Thermal correlation of the spin-½ XYZ model on the simple cubic lattice at T = 25

The infinite simple cubic lattice has a site at each integer (x,y,z). Bonds join sites that differ by (1,0,0), (0,1,0) or (0,0,1). Each site has Pauli matrices X, Y, Z, and H is the sum of XᵢXⱼ + 2 YᵢYⱼ + 3 ZᵢZⱼ over bonds. Bound ⟨Z₁Z₂⟩, where spin 1 is on the site at (0,0,0) and spin 2 is on the site at (1,0,0), in any equilibrium state at temperature T = 25 that has all of H's symmetries.

Bounds are rounded outwards (lower ones down, upper ones up), unless marked "about". Gaps come from the printed numbers.

In equilibrium no local operator a can lower the free energy, which gives the energy–entropy balance ⟨a†[H,a]⟩/T ≥ ⟨a†a⟩ ln(⟨a†a⟩/⟨aa†⟩). The right side is convex, and so at least its tangent (1 + t)⟨a†a⟩ − c⟨aa†⟩ whenever c ≥ eᵗ.

Number the nearby sites 3 = (−1,0,0), 4 = (0,1,0), 5 = (0,−1,0), 6 = (0,0,1), 7 = (0,0,−1), 8 = (2,0,0), 9 = (1,1,0), 10 = (1,−1,0), 11 = (1,0,1), 12 = (1,0,−1). Then [H, X₁] = −4iZ₁Y₂ − 4iZ₁Y₃ + 6iY₁Z₂ + 6iY₁Z₃ − 4iZ₁Y₄ − 4iZ₁Y₅ + 6iY₁Z₄ + 6iY₁Z₅ − 4iZ₁Y₆ − 4iZ₁Y₇ + 6iY₁Z₆ + 6iY₁Z₇ and [H, Z₁] = −2iY₁X₂ − 2iY₁X₃ + 4iX₁Y₂ + 4iX₁Y₃ − 2iY₁X₄ − 2iY₁X₅ + 4iX₁Y₄ + 4iX₁Y₅ − 2iY₁X₆ − 2iY₁X₇ + 4iX₁Y₆ + 4iX₁Y₇, and so on. Symmetry, with complex conjugation, reduces the averages needed below to m₁ = ⟨Z₁Z₂⟩, m₂ = ⟨X₁X₂⟩, m₃ = ⟨Y₁Y₂⟩, m₄ = ⟨Z₂Z₃⟩, m₅ = ⟨Z₂Z₄⟩, m₆ = ⟨Y₂Y₃⟩, m₇ = ⟨Y₂Y₄⟩, m₈ = ⟨X₂X₃⟩ and m₉ = ⟨X₂X₄⟩. Each inequality is scaled to whole numbers.

For a lower bound:
a = X₁X₂ − Y₁Y₂ has ⟨a†a⟩ = 2 + 2m₁, ⟨aa†⟩ = 2 + 2m₁ and ⟨a†[H,a]⟩ = −120m₁ − 20m₂ − 40m₃ − 24m₄ − 96m₅, and with t = 0, c = 1 gives −30m₁ − 5m₂ − 10m₃ − 6m₄ − 24m₅ ≥ 0.
a = X₂ + X₁ + iY₁Z₂ + iZ₁Y₂ has ⟨a†a⟩ = 4 − 4m₁ + 4m₂ + 4m₃, ⟨aa†⟩ = 4 + 4m₁ + 4m₂ − 4m₃ and ⟨a†[H,a]⟩ = 8 − 128m₁ − 32m₂ − 72m₃ + 24m₄ + 96m₅ − 16m₆ − 64m₇ − 8m₈ − 32m₉, and with t = 1, c = 11/4 gives 83 + 347m₁ + 43m₂ − 547m₃ + 24m₄ + 96m₅ − 16m₆ − 64m₇ − 8m₈ − 32m₉ ≥ 0.
a = X₂ − X₁ − iY₁Z₂ + iZ₁Y₂ has ⟨a†a⟩ = 4 − 4m₁ − 4m₂ − 4m₃, ⟨aa†⟩ = 4 + 4m₁ − 4m₂ + 4m₃ and ⟨a†[H,a]⟩ = 40 − 160m₁ − 80m₂ − 120m₃ + 24m₄ + 96m₅ + 16m₆ + 64m₇ + 8m₈ + 32m₉, and with t = 3/2, c = 9/2 gives 60 + 135m₁ − 70m₂ + 145m₃ + 6m₄ + 24m₅ + 4m₆ + 16m₇ + 2m₈ + 8m₉ ≥ 0.
a = −iY₂ + X₁Z₂ + iY₁ − Z₁X₂ has ⟨a†a⟩ = 4 − 4m₁ − 4m₂ − 4m₃, ⟨aa†⟩ = 4 + 4m₁ + 4m₂ − 4m₃ and ⟨a†[H,a]⟩ = 32 − 152m₁ − 72m₂ − 112m₃ + 24m₄ + 96m₅ + 16m₆ + 64m₇ + 8m₈ + 32m₉, and with t = 3/2, c = 9/2 gives 58 + 137m₁ + 157m₂ − 78m₃ + 6m₄ + 24m₅ + 4m₆ + 16m₇ + 2m₈ + 8m₉ ≥ 0.
The positive operator (1 − X₂X₄)(1 − Y₂Y₄) gives 1 − m₅ − m₇ − m₉ ≥ 0.
Added with weights 44, 4, 24, 11, 150, these make 2560 + 4815m₁ − m₂ − 6m₃ + 42m₄ + 18m₅ + 76m₆ + 154m₇ + 38m₈ + 2m₉ ≥ 0. As no m exceeds 1 in size, m₁ ≥ −2897/4815, about −0.602.

For an upper bound:
a = X₁X₂ + Y₁Y₂ has ⟨a†a⟩ = 2 − 2m₁, ⟨aa†⟩ = 2 − 2m₁ and ⟨a†[H,a]⟩ = −120m₁ − 20m₂ − 40m₃ + 24m₄ + 96m₅, and with t = 0, c = 1 gives −30m₁ − 5m₂ − 10m₃ + 6m₄ + 24m₅ ≥ 0.
a = −iY₂ − X₁Z₂ + iY₁ has ⟨a†a⟩ = 3 + 2m₁ + 2m₂ − 2m₃, ⟨aa†⟩ = 3 − 2m₁ − 2m₂ − 2m₃ and ⟨a†[H,a]⟩ = −16 − 112m₁ − 48m₂ − 24m₃ − 12m₄ − 48m₅ − 4m₈ − 16m₉, and with t = 0, c = 1 gives −4 − 53m₁ − 37m₂ − 6m₃ − 3m₄ − 12m₅ − m₈ − 4m₉ ≥ 0.
a = −iY₂ + X₁Z₂ − iY₁ + Z₁X₂ has ⟨a†a⟩ = 4 + 4m₁ − 4m₂ + 4m₃, ⟨aa†⟩ = 4 − 4m₁ + 4m₂ + 4m₃ and ⟨a†[H,a]⟩ = −16 − 136m₁ − 24m₂ − 96m₃ − 24m₄ − 96m₅ − 16m₆ − 64m₇ + 8m₈ + 32m₉, and with t = −1/8, c = 23/26 gives −391 − 8111m₁ + 3951m₂ − 2471m₃ − 624m₄ − 2496m₅ − 416m₆ − 1664m₇ + 208m₈ + 832m₉ ≥ 0.
a = X₂ + X₁ − iY₁Z₂ − iZ₁Y₂ has ⟨a†a⟩ = 4 + 4m₁ + 4m₂ − 4m₃, ⟨aa†⟩ = 4 − 4m₁ + 4m₂ + 4m₃ and ⟨a†[H,a]⟩ = −8 − 128m₁ − 48m₂ − 72m₃ − 24m₄ − 96m₅ + 16m₆ + 64m₇ − 8m₈ − 32m₉, and with t = 1/4, c = 9/7 gives −31 − 2671m₁ − 311m₂ + 1271m₃ − 168m₄ − 672m₅ + 112m₆ + 448m₇ − 56m₈ − 224m₉ ≥ 0.
Added with weights 230, 40, 1, 4, these make −675 − 27815m₁ + 77m₂ + 73m₃ − 36m₄ − 144m₅ + 32m₆ + 128m₇ − 56m₈ − 224m₉ ≥ 0. As no m exceeds 1 in size, m₁ ≤ 19/5563, about 0.003.

Imposing this for every a on k connected sites, at 12 equally spaced t up to ±0.6875, with stationarity and positive density matrices on k + 1 sites, is a semidefinite program. Gaps are relative to the size of a 14-site cluster's uncertified −0.13.
k | shapes of k sites | unknown averages | m₁ ≥ | m₁ ≤ | gap | time
1 | 1 | 3 | −1.000 | 0.183 | 910% | 0.1 s
2 | 1 | 9 | −0.745 | −0.028 | 552% | 0.2 s
3 | 2 | 117 | −0.552 | −0.045 | 390% | 4 s
The short lower bound above beats the row k = 2, whose grid lacks its t = 0, 1 and 3/2.

At k = 3, the range is [−1.000, 1.000] without the balance inequalities, [−0.990, −0.042] with only the negative t, [−0.552, −0.043] with only the positive t, and [−0.751, −0.043] with four t up to ±0.5625. Leaving out stationarity gives [−0.556, −0.045]. At other temperatures, with the t spaced to suit, it is [−0.040, −0.024] at T = 100, [−0.115, −0.038] at T = 50, [−0.991, −0.028] at T = 25/2 and [−0.992, 0.006] at T = 25/4.